The one-dimensional soft-Coulomb model of [He–H–H–H–H]³⁺

Three electrons on a continuous line repel by w(r) = 1/√(r² + 0.5625), in atomic units. Fixed nuclei of charges 2, 1, 1, 1 and 1 at x = −5, −2.5, 0, 2.5 and 5 attract each with v(x) = −2/√((x + 5)² + 0.5625) − 1/√((x + 2.5)² + 0.5625) − 1/√(x² + 0.5625) − 1/√((x − 2.5)² + 0.5625) − 1/√((x − 5)² + 0.5625). E is the lowest doublet. Nuclear repulsion is not included.

Bounds, including those on v, orbital energies and Onsager's cost, are rounded outwards (lower ones down, upper ones up). Gaps and the percentage recovered come from the printed numbers.

Cutting the line at ±11 with Neumann conditions can only lower E, and v ≥ −0.676 outside. With one, two or three electrons out there, their repulsion dropped and the rest bounded as below, the energy is at least −4.968 − 0.676 = −5.644, −2.799 − 2 × 0.676 = −4.151 or −3 × 0.676 = −2.028. So a lower bound for |x| < 11 holds on the whole line, up to −5.644.

At the nuclei, v(−5) = −8/3 − 1/√6.8125 − 1/√25.5625 − 1/√56.8125 − 1/√100.5625 = −3.480, v(−2.5) = −2/√6.8125 − 4/3 − 1/√6.8125 − 1/√25.5625 − 1/√56.8125 = −2.813, v(0) = −2/√25.5625 − 1/√6.8125 − 4/3 − 1/√6.8125 − 1/√25.5625 = −2.693, v(2.5) = −2/√56.8125 − 1/√25.5625 − 1/√6.8125 − 4/3 − 1/√6.8125 = −2.563 and v(5) = −2/√100.5625 − 1/√56.8125 − 1/√25.5625 − 1/√6.8125 − 4/3 = −2.246. Inside the cuts, orbitals 1 to 4 have energies of at least −2.799, −2.415, −2.232, −2.020. Dropping w gives E ≥ −2 × 2.799 − 2.415 = −8.013.

Onsager: w is positive definite, so the three electrons with countercharges 1, 0.6, 0.4, 0.5 and 0.2 at −5, −2.5, 0, 2.5 and 5 have energy ≥ 0, self-terms included. In place of their repulsion, v becomes −1/√((x + 5)² + 0.5625) − 0.4/√((x + 2.5)² + 0.5625) − 0.6/√(x² + 0.5625) − 0.5/√((x − 2.5)² + 0.5625) − 0.8/√((x − 5)² + 0.5625), at a cost of ½(3 + 1² + 0.6² + 0.4² + 0.5² + 0.2²)w(0) + 1.14w(2.5) + 0.78w(5) + 0.62w(7.5) + 0.2w(10) ≤ 3.900. The new levels inside the cuts give E ≥ −2 × 1.341 − 1.277 − 3.900 = −7.859, recovering 12% of w's effect (about 1.25).

A preliminary trial state gives E ≤ −6.76. Bazley's inequality w ≥ P[P(w + c)⁻¹P]⁻¹P − c holds for any projection P and shift c > 0. If P keeps the orbital products with energy under the cutoff −6.76 + 3c, all others stay at or above −6.76, and a finite matrix gives the bound. Projected singly, the pairs in the orbitals (1,1,2), even or odd under exchange, would trade means for harmonic means:
pair | number | ⟨w⟩ | 1/⟨1/(w + 0.05)⟩ − 0.05
(1,1) even | 1 | 0.888 | 0.752
(1,2) odd | 1.5 | 0.386 − 0.066 ≈ 0.320 | 0.269
(1,2) even | 0.5 | 0.386 + 0.066 ≈ 0.452 | 0.307
First order is about −8.013 + 0.888 + 1.5 × 0.320 + 0.5 × 0.452 ≈ −6.419. The cutoff −6.61 keeps 26 doublets and gives −6.787. The best trial state's main configurations in the first eight orbitals have these uncertified weights.
orbitals | energy | in that matrix's lowest state | in the best trial state
(1,1,3) | −2 × 2.799 − 2.232 = −7.830 | 0.4492 | 0.4142
(1,1,2) | −2 × 2.799 − 2.415 = −8.013 | 0.3230 | 0.2829
(1,2,3) | −2.799 − 2.415 − 2.232 = −7.446 | 0.0765 | 0.1053
(1,1,4) | −2 × 2.799 − 2.020 = −7.618 | 0.0672 | 0.0665
(1,2,4) | −2.799 − 2.415 − 2.020 = −7.234 | 0.0333 | 0.0462
(1,2,2) | −2.799 − 2 × 2.415 = −7.629 | 0.0143 | 0.0227
(2,2,3) | −2 × 2.415 − 2.232 = −7.062 | 0.0175 | 0.0212
all others | – | 0.0190 | 0.0410

Rayleigh–Ritz with walls at ±11 gives upper bounds, and gaps are relative to w's effect, 1.25.
c | cutoff | Neumann states | lower | upper | gap | time
0.05 | −6.61 | 26 | −6.787 | −6.744 | 3.4% | 50 ms
0.3 | −5.86 | 76 | −6.773 | −6.761 | 0.96% | 60 ms
0.7 | −4.66 | 259 | −6.7679 | −6.7646 | 0.26% | 0.11 s
1.5 | −2.26 | 1101 | −6.76608 | −6.76541 | 0.054% | 0.83 s
At the fixed cutoff −4.66, c = 0.035 gives −6.7715, c = 0.35 gives −6.7691, c = 0.7 gives −6.7679 and c = 0.77 gives only the omitted states' −4.66 − 3 × 0.77 = −6.97. Altogether −6.76608 ≤ E ≤ −6.76541.

Moving the five nuclei gives:
spacings | nuclear repulsion | that plus E
1.5, 1.5, 1.5, 1.5 | 5w(1.5) + 4w(3) + 3w(4.5) + 2w(6) = 5.2633 | [−3.3050, −3.3038]
2, 2, 2, 2 | 5w(2) + 4w(4) + 3w(6) + 2w(8) = 4.0687 | [−3.4406, −3.4386]
2.5, 2.5, 2.5, 2.5 | 5w(2.5) + 4w(5) + 3w(7.5) + 2w(10) = 3.304256 | [−3.46183, −3.46115]
3, 3, 3, 3 | 5w(3) + 4w(6) + 3w(9) + 2w(12) = 2.7769 | [−3.4527, −3.4494]
4, 4, 4, 4 | 5w(4) + 4w(8) + 3w(12) + 2w(16) = 2.1008 | [−3.4240, −3.4199]
So along this path the total has a local minimum between (2, 2, 2, 2) and (3, 3, 3, 3).